BH₃⁷⁺ as an irregular planar cluster: a lower bound from the local energy of a combination of Slater functions

An electron moves around these fixed nuclei, with positions (x, y, z) in bohr:
  1: charge 5 at (0, 0, 0)
  2: charge 1 at (0.14, −0.16, 0)
  3: charge 1 at (−0.21, −0.02, 0)
  4: charge 1 at (0.23, 0.06, 0)
E is the ground-state energy. In atomic units, without the constant repulsion between the nuclei, H = −∇²/2 + V, where V is the sum over the nuclei of −(charge)/(distance from the nucleus). Write Δ for ∇².
A variational calculation with many Gaussians gives E ≈ −23.632 (computed). The task is to prove a lower bound without a basis set.

Terms that are alike share a coefficient, and are written as sums:
  Σ is over all the nuclei
  Σ_A is over nucleus 1
  Σ_C is over nucleus 3
  Σ_K is over the pair (1, 2), 0.21 apart
  Σ_L is over the pair (1, 3), 0.21 apart
  Σ_M is over the pair (1, 4), 0.24 apart
  Σ_N is over the pair (2, 4), 0.24 apart
  Σ_T is over the triple (1, 2, 4)
Inside a sum, a, b and d are the electron's distances from the first, second and third nucleus. So |∇a| = 1 and Δa = 2/a, and c = ∇a·∇b is the cosine of the angle between the directions to the two nuclei. Also r² = x² + y² + z².

For a positive function P, which may have cusps but no kink across a surface, the local energy of φ = P is
  W = Hφ/φ = V − ΔP/(2P).
For any state ψ, integration by parts gives ⟨ψ|H − W|ψ⟩ = ∫|∇ψ − ψ∇φ/φ|²/2 ≥ 0, so E ≥ inf W (Barta's inequality). If P is a linear combination of fixed functions, W ≥ a given bound is one linear constraint on the coefficients for each point, so the best bound comes from linear programs, and needs no integrals. Only a few constraints are active. Adding a multiple of f to P changes W at the rate ((V − W)f − Δf/2)/P. The sum of these rates, weighted by the active constraints' Lagrange multipliers, is the rate at which the best bound starts to change, so it gives the coefficient's sign. The exception is an f that outgrows P far away, as a negative coefficient would then make P negative. Limits are for ε → 0⁺. Where W diverges, the constraint is that its leading coefficient is not negative, and the rates are those of that coefficient. The rates use the printed coefficients. Multipliers and optimized values are only computed. The multipliers add up to 1, apart from those where W diverges, and negligible ones are left out. “Proved” means that P > 0 and W ≥ the bound were verified for all configurations by interval arithmetic on boxes, with 1/r as a coordinate far away, and with each pole bounded through its coefficient. Proved bounds are rounded down, and the gaps and their percentages come from the bounds and E as printed.

Far away, W tends to −k²/2 if P falls off as exp(−kr), so the bound can only approach E if k ≤ √(−2E) ≈ 6.87. Start with equal orbitals on all the nuclei, P = Σ(exp(−6.3a)). At a nucleus, W has a pole with coefficient 6.3/P minus the charge. For one nucleus of each kind:
  nucleus 1: P ≈ 1.750, coefficient −1.400
  nucleus 2: P ≈ 1.579, coefficient 2.990
  nucleus 3: P ≈ 1.418, coefficient 3.443
  nucleus 4: P ≈ 1.507, coefficient 3.180
A negative pole leaves W unbounded below, so this gives no bound.

Each new term comes from a scan of simple ones, with exponents and constants sized from the variational calculation. Every candidate in turn is added, with all the coefficients roughly optimized, and is set aside if that fails or makes them very large. One of the rest is picked by how close its bound comes to the computed E, with a penalty for a long formula. The other candidates shown are sampled afterwards, favouring those that gain, but leaving out any that beat it or nearly tie. Pairs of the candidates shown are tried too, though some may be skipped. A pair is kept only if it looks clearly better than those tried that include the term picked and have no tiny coefficient. The search also tries dropping a term that it added earlier. These tries are reported only when they are adopted.

Round 1. About 160 candidates are tried for a term βf, including these:
  f = Σ_K((a + b)² exp(−3.15a − 3.15b)), Δf = Σ_K((4(a + b)/a − 6.3(a + b)²/a + 4(a + b)/b − 6.3(a + b)²/b + 4(1 + c) − 25.2(1 + c)(a + b) + 19.845(1 + c)(a + b)²) exp(−3.15a − 3.15b)). It outgrows P far away, so β ≥ 0.
  f = Σ_A(exp(−6.3a)), Δf = Σ_A((39.69 − 12.6/a) exp(−6.3a)).
  f = Σ_K(exp(−6.3a − 3.15b)), Δf = Σ_K((−12.6/a − 6.3/b + 9.9225(5 + 4c)) exp(−6.3a − 3.15b)).
  f = Σ_L(a exp(−6.3b)), Δf = Σ_L((2/a − 12.6a/b + 39.69a − 12.6c) exp(−6.3b)). It outgrows P far away, so β ≥ 0.
With all the coefficients optimized again:
  f | best β | bound
  Σ_K((a + b)² exp(−3.15a − 3.15b)) | no bound
  Σ_A(exp(−6.3a)) | 7.3 | −29
  Σ_K(exp(−6.3a − 3.15b)) | 8.8 | −35
  Σ_L(a exp(−6.3b)) | no bound
Keep Σ_A(exp(−6.3a)), so that P = Σ(exp(−6.3a)) + β Σ_A(exp(−6.3a)).
With β = 7, E ≥ −28.9 is proved, which leaves a gap of 5.3 to the computed E.
At the optimum, the active constraint is:
  (1) (0.13, −0.04, 0), 0.12 from nucleus 2: multiplier 1

Round 2. About 160 candidates are tried for a term γf, including these:
  f = Σ_N((a² − b²) exp(−10a)), Δf = Σ_N((−60a + 20b²/a + 100a² − 100b² + 40bc) exp(−10a)).
  f = x exp(−10√(0.05 + r²)), Δf = (100r²x/(0.05 + r²) + 10r²x/((0.05 + r²)√(0.05 + r²)) − 50x/√(0.05 + r²)) exp(−10√(0.05 + r²)).
  f = Σ_N(exp(−5.04a − 1.26b)), Δf = Σ_N((−10.08/a − 2.52/b + 1.5876(17 + 8c)) exp(−5.04a − 1.26b)).
  f = y² exp(−10√(0.05 + r²)), Δf = (2 + 100r²y²/(0.05 + r²) + 10r²y²/((0.05 + r²)√(0.05 + r²)) − 70y²/√(0.05 + r²)) exp(−10√(0.05 + r²)).
  f = Σ_K((a − b)² exp(−3.15a − 3.15b)), Δf = Σ_K((4(a − b)/a − 6.3(a − b)²/a − 4(a − b)/b − 6.3(a − b)²/b + 4(1 − c) + 19.845(1 + c)(a − b)²) exp(−3.15a − 3.15b)).
  f = Σ_N((a − b)² exp(−3.15a − 3.15b)), Δf = Σ_N((4(a − b)/a − 6.3(a − b)²/a − 4(a − b)/b − 6.3(a − b)²/b + 4(1 − c) + 19.845(1 + c)(a − b)²) exp(−3.15a − 3.15b)).
  f = Σ_C(a² exp(−6.3a)), Δf = Σ_C((6 − 37.8a + 39.69a²) exp(−6.3a)). It outgrows P far away, so γ ≥ 0.
With all the coefficients optimized again:
  f | rate at (1) | best γ | bound
  Σ_N((a² − b²) exp(−10a)) | 0.29 | 3.0 | −28.1
  x exp(−10√(0.05 + r²)) | 0.11 | 14 | −27.6
  Σ_N(exp(−5.04a − 1.26b)) | 1.6 | 1.9 | −28.0
  y² exp(−10√(0.05 + r²)) | −0.014 | −55 | −28.2
  Σ_K((a − b)² exp(−3.15a − 3.15b)) | −0.28 | −11 | −26.7
  Σ_N((a − b)² exp(−3.15a − 3.15b)) | −0.32 | −4.6 | −28.2
  Σ_C(a² exp(−6.3a)) | −0.051 | no gain (meaning under about 1% of what is left to gain)
Keep Σ_K((a − b)² exp(−3.15a − 3.15b)), so that P = Σ(exp(−6.3a)) + β Σ_A(exp(−6.3a)) + γ Σ_K((a − b)² exp(−3.15a − 3.15b)).
With γ = −11 and β = 6.7, E ≥ −26.8 is proved, which leaves a gap of 3.2.
At the optimum, the active constraints are:
  (1) (0.12, 0.05, 0), 0.11 from nucleus 4: multiplier 0.95
  (2) (−0.11, −0.02, 0), 0.10 from nucleus 3: multiplier 0.05
  (3) (0.14 + ε, −0.16, 0), on nucleus 2: the coefficient of 1/ε in W, multiplier 0.82

Round 3. About 160 candidates are tried for a term δf, including these:
  f = Σ_M(ab exp(−3.15a − 3.15b)), Δf = Σ_M((2a/b + 2b/a − 6.3a(2 + c) − 6.3b(2 + c) + 2c + 19.845ab(1 + c)) exp(−3.15a − 3.15b)). It outgrows P far away, so δ ≥ 0.
  f = Σ_A(a² exp(−20a)), Δf = Σ_A((6 − 120a + 400a²) exp(−20a)).
  f = Σ_L(ab exp(−3.15a − 3.15b)), Δf = Σ_L((2a/b + 2b/a − 6.3a(2 + c) − 6.3b(2 + c) + 2c + 19.845ab(1 + c)) exp(−3.15a − 3.15b)). It outgrows P far away, so δ ≥ 0.
  f = Σ_K((a − b) exp(−6.3a)), Δf = Σ_K((2/a − 12.6(a − b)/a − 2/b + 12.6(c − 1) + 39.69(a − b)) exp(−6.3a)).
  f = Σ_T(exp(−2.1a − 2.1b − 2.1d)).
  f = Σ_K(exp(−6.3a − 3.15b)).
  f = Σ_M(exp(−3.15a − 3.15b)/(a + b)), Δf = Σ_M((−6.3/(a(a + b)) − 6.3/(b(a + b)) + 19.845(1 + c)/(a + b) − 2/(a(a + b)²) − 2/(b(a + b)²) + 12.6(1 + c)/(a + b)² + 4(1 + c)/(a + b)³) exp(−3.15a − 3.15b)).
With all the coefficients optimized again:
  f | rates at (1), (2), (3) | weighted sum | best δ | bound
  Σ_M(ab exp(−3.15a − 3.15b)) | −0.077, −0.11, −0.0040 | −0.082 | no gain
  Σ_A(a² exp(−20a)) | 0.016, 0.018, −0.00021 | 0.016 | 84 | −25.5
  Σ_L(ab exp(−3.15a − 3.15b)) | −0.091, −0.084, −0.0041 | −0.094 | no gain
  Σ_K((a − b) exp(−6.3a)) | 0.15, −0.48, 0.067 | 0.17 | no gain
  Σ_T(exp(−2.1a − 2.1b − 2.1d)) | 1.2, −0.92, 0.14 | 1.2 | 0.15 | −26.7
  Σ_K(exp(−6.3a − 3.15b)) | 0.23, −0.32, 0.18 | 0.35 | 0.25 | −26.7
  Σ_M(exp(−3.15a − 3.15b)/(a + b)) | 42, −4.2, −0.18 | 40 | 0.019 | −26.5
Keep Σ_A(a² exp(−20a)), so that P = Σ(exp(−6.3a)) + β Σ_A(exp(−6.3a)) + γ Σ_K((a − b)² exp(−3.15a − 3.15b)) + δ Σ_A(a² exp(−20a)).
With δ = 80, γ = −10.6 and β = 6.5, E ≥ −25.56 is proved, which leaves a gap of 1.9.
At the optimum, the active constraints are:
  (1) (0.13, 0.03, 0), 0.10 from nucleus 4: multiplier 0.67
  (2) (0.2, −0.1, 0), 0.085 from nucleus 2: multiplier 0.21
  (3) (−0.04, 0, 0), 0.040 from nucleus 1: multiplier 0.12

Round 4. So far k = 6.3. Try other values in P = Σ(exp(−ka)) + β Σ_A(exp(−ka)) + γ Σ_K((a − b)² exp(−0.5ka − 0.5kb)) + δ Σ_A(a² exp(−20a)), optimizing the coefficients for each:
  k = 4.9: −43.68
  k = 5.4: −31.00
  k = 5.9: −27.20
  k = 6.3: −25.52
  k = 6.4: −25.27
  k = 6.8: −26.05
Keep k = 6.4, so that P = Σ(exp(−6.4a)) + β Σ_A(exp(−6.4a)) + γ Σ_K((a − b)² exp(−3.2a − 3.2b)) + δ Σ_A(a² exp(−20a)).
With δ = 80, γ = −11 and β = 6, E ≥ −25.32 is proved, which leaves a gap of 1.7.
At the optimum, the active constraints are:
  (1) (0.11, 0.11, 0.16), 0.21 from nucleus 4: multiplier 0.94
  (2) (0.22, −0.12, 0), 0.089 from nucleus 2: multiplier 0.06

Round 5. About 160 candidates are tried for a term ηf, including these:
  f = y exp(−10√(0.05 + r²)), Δf = (100r²y/(0.05 + r²) + 10r²y/((0.05 + r²)√(0.05 + r²)) − 50y/√(0.05 + r²)) exp(−10√(0.05 + r²)).
  f = Σ_M((b − a) exp(−6.4b)), Δf = Σ_M((−2/a + 2/b − 12.8(b − a)/b + 12.8(c − 1) + 40.96(b − a)) exp(−6.4b)).
  f = Σ_M((a − b)² exp(−3.2a − 3.2b)), Δf = Σ_M((4(a − b)/a − 6.4(a − b)²/a − 4(a − b)/b − 6.4(a − b)²/b + 4(1 − c) + 20.48(1 + c)(a − b)²) exp(−3.2a − 3.2b)).
  f = y exp(−10√(0.2 + r²)), Δf = (100r²y/(0.2 + r²) + 10r²y/((0.2 + r²)√(0.2 + r²)) − 50y/√(0.2 + r²)) exp(−10√(0.2 + r²)).
With all the coefficients optimized again:
  f | rates at (1), (2) | weighted sum | best η | bound
  y exp(−10√(0.05 + r²)) | 0.082, −0.045 | 0.074 | 1.7 | −25.21
  Σ_M((b − a) exp(−6.4b)) | 0.43, 0.28 | 0.42 | 1.5 | −25.01
  Σ_M((a − b)² exp(−3.2a − 3.2b)) | −0.14, −0.10 | −0.14 | −1.6 | −25.08
  y exp(−10√(0.2 + r²)) | 0.010, −0.0065 | 0.0090 | 11 | −25.23
Keep Σ_M((b − a) exp(−6.4b)), so that P = Σ(exp(−6.4a)) + β Σ_A(exp(−6.4a)) + γ Σ_K((a − b)² exp(−3.2a − 3.2b)) + δ Σ_A(a² exp(−20a)) + η Σ_M((b − a) exp(−6.4b)).
With η = 1, δ = 80, γ = −11 and β = 6.2, E ≥ −25.04 is proved, which leaves a gap of 1.4.
At the optimum, the active constraints are:
  (1) (−0.11, −0.15, 0.13), 0.21 from nucleus 3: multiplier 0.77
  (2) (−0.11, −0.02, 0), 0.10 from nucleus 3: multiplier 0.11
  (3) (0.24, −0.12, 0), 0.11 from nucleus 2: multiplier 0.1
  (4) (−0.04, 0, 0), 0.040 from nucleus 1: multiplier 0.02
  (5) (0.23 + ε, 0.06, 0), on nucleus 4: the coefficient of 1/ε in W, multiplier 0.0094

Round 6. About 160 candidates are tried for a term ζf, including these:
  f = r² exp(−6.4√(0.05 + r²)), Δf = (6 + 40.96r⁴/(0.05 + r²) + 6.4r⁴/((0.05 + r²)√(0.05 + r²)) − 44.8r²/√(0.05 + r²)) exp(−6.4√(0.05 + r²)). It outgrows P far away, so ζ ≥ 0.
  f = Σ_L((b − a) exp(−6.4b)), Δf = Σ_L((−2/a + 2/b − 12.8(b − a)/b + 12.8(c − 1) + 40.96(b − a)) exp(−6.4b)).
  f = Σ_M(exp(−5a − 5b)), Δf = Σ_M((−10/a − 10/b + 50 + 50c) exp(−5a − 5b)).
  f = Σ_L((a² − b²) exp(−10a)), Δf = Σ_L((−60a + 20b²/a + 100a² − 100b² + 40bc) exp(−10a)).
  f = Σ_M(exp(−3.2a − 6.4b)), Δf = Σ_M((−6.4/a − 12.8/b + 10.24(5 + 4c)) exp(−3.2a − 6.4b)).
  f = r² exp(−6.4√(0.2 + r²)), Δf = (6 + 40.96r⁴/(0.2 + r²) + 6.4r⁴/((0.2 + r²)√(0.2 + r²)) − 44.8r²/√(0.2 + r²)) exp(−6.4√(0.2 + r²)). It outgrows P far away, so ζ ≥ 0.
With all the coefficients optimized again:
  f | rates at (1), (2), (3), (4), (5) | weighted sum | best ζ | bound
  r² exp(−6.4√(0.05 + r²)) | −0.034, −0.11, −0.021, −0.11, −0.0039 | −0.043 | no gain
  Σ_L((b − a) exp(−6.4b)) | 0.30, 1.4, −0.040, 1.0, −0.0066 | 0.40 | 1.6 | −24.59
  Σ_M(exp(−5a − 5b)) | −0.38, −0.62, −0.085, −0.67, 0.41 | −0.38 | −0.23 | −24.94
  Σ_L((a² − b²) exp(−10a)) | 0.10, 0.32, −0.0097, 0.20, 0.0074 | 0.12 | 2.7 | −24.75
  Σ_M(exp(−3.2a − 6.4b)) | −0.33, −0.60, 0.067, −1.4, 0.87 | −0.33 | −0.18 | −24.97
  r² exp(−6.4√(0.2 + r²)) | −0.025, −0.034, −0.020, −0.028, −0.0012 | −0.026 | no gain
Keep Σ_L((b − a) exp(−6.4b)), so that P = Σ(exp(−6.4a)) + β Σ_A(exp(−6.4a)) + γ Σ_K((a − b)² exp(−3.2a − 3.2b)) + δ Σ_A(a² exp(−20a)) + η Σ_M((b − a) exp(−6.4b)) + ζ Σ_L((b − a) exp(−6.4b)).
With ζ = 1.6, η = 1.57, δ = 40, γ = −11 and β = 5.7, E ≥ −24.6 is proved, which leaves a gap of 0.97.

In all, P = Σ(exp(−6.4a)) + 5.7 Σ_A(exp(−6.4a)) − 11 Σ_K((a − b)² exp(−3.2a − 3.2b)) + 40 Σ_A(a² exp(−20a)) + 1.57 Σ_M((b − a) exp(−6.4b)) + 1.6 Σ_L((b − a) exp(−6.4b))
gives E ≥ −24.6. The gap is 4.1% of the binding energy, −E.